Onsager's bound for 46 line charges in a round harmonic trap

46 classical line charges (or point vortices) move in a plane: 6 of kind A (charge q = 1, stiffness s = 1) and 40 of kind B (charge q = 1, stiffness s = 4). A pair at distance r has the energy −qq′ ln r, and the trap gives each particle qsρ²/2, where ρ is its distance from the centre. Enclose the lowest energy E₀.

Bounds are rounded outwards (lower ones down, upper ones up). Percentage gaps come from the printed bounds.

Onsager's idea is to smear each charge over a disc of radius a. By Newton's theorem that can only lower the repulsions, and it adds the self-energy q²(1/8 − ½ ln a). The result is a charged fluid, whose energy is convex in its density, so it can't lie below the fluid's equilibrium.

The fluid. A layer that encloses the charge y balances at ρ² = y/s, and adds (y/2)(1 − ln(y/s)) per unit charge, whose integral is y²(3/8 − ¼ ln(y/s)). Stiffer kinds lie inside, with empty gaps between them.
kind | y | ρ | energy
B | 0 to 40 | 0 to 3.162 | −321.034
A | 40 to 46 | 6.325 to 6.782 | −356.300
The total is −677.334.

Smearing also raises a particle's trap energy by (1/4)qsa². The two costs are least at a² = q/s, when the disc has the fluid's density, and then total q²(3/8 − ½ ln a). The table uses the unrounded a.
kind | a | cost each | cost in all
A | 1 | 0.375 | 2.250
B | 0.5 | 0.72157 | 28.863
Subtracting 31.113 gives E₀ ≥ −708.45.

The best of 300 numerical descents gives −708.45 ≤ E₀ ≤ −705.65. Its particles lie at these ρ:
kind | fluid | crystal | 2a | median distance to the nearest particle of any kind
A | 6.32–6.78 | 6 at 6.52 | 2.00 | 3.82
B | 0.00–3.16 | 1 at 0.004, 7 at 1.00, 13 at 1.82–1.91, 19 at 2.71–2.78 | 1.00 | 0.88

Overlapping discs account for 0.9% of the gap (uncertified, from unrounded values): 69 BB pairs within 1.00, the closest at 0.86. The rest is the smeared crystal's energy above the fluid's. Relative to Σq² = 46, the gap is 6.1%. Other shapes, each at its best size, do no better:
smearing | lower bound | gap
hollow rings | −710.67 | 11%
Gaussian clouds | −709.34 | 8.0%
discs of one radius, 0.526 | −709.35 | 8.0%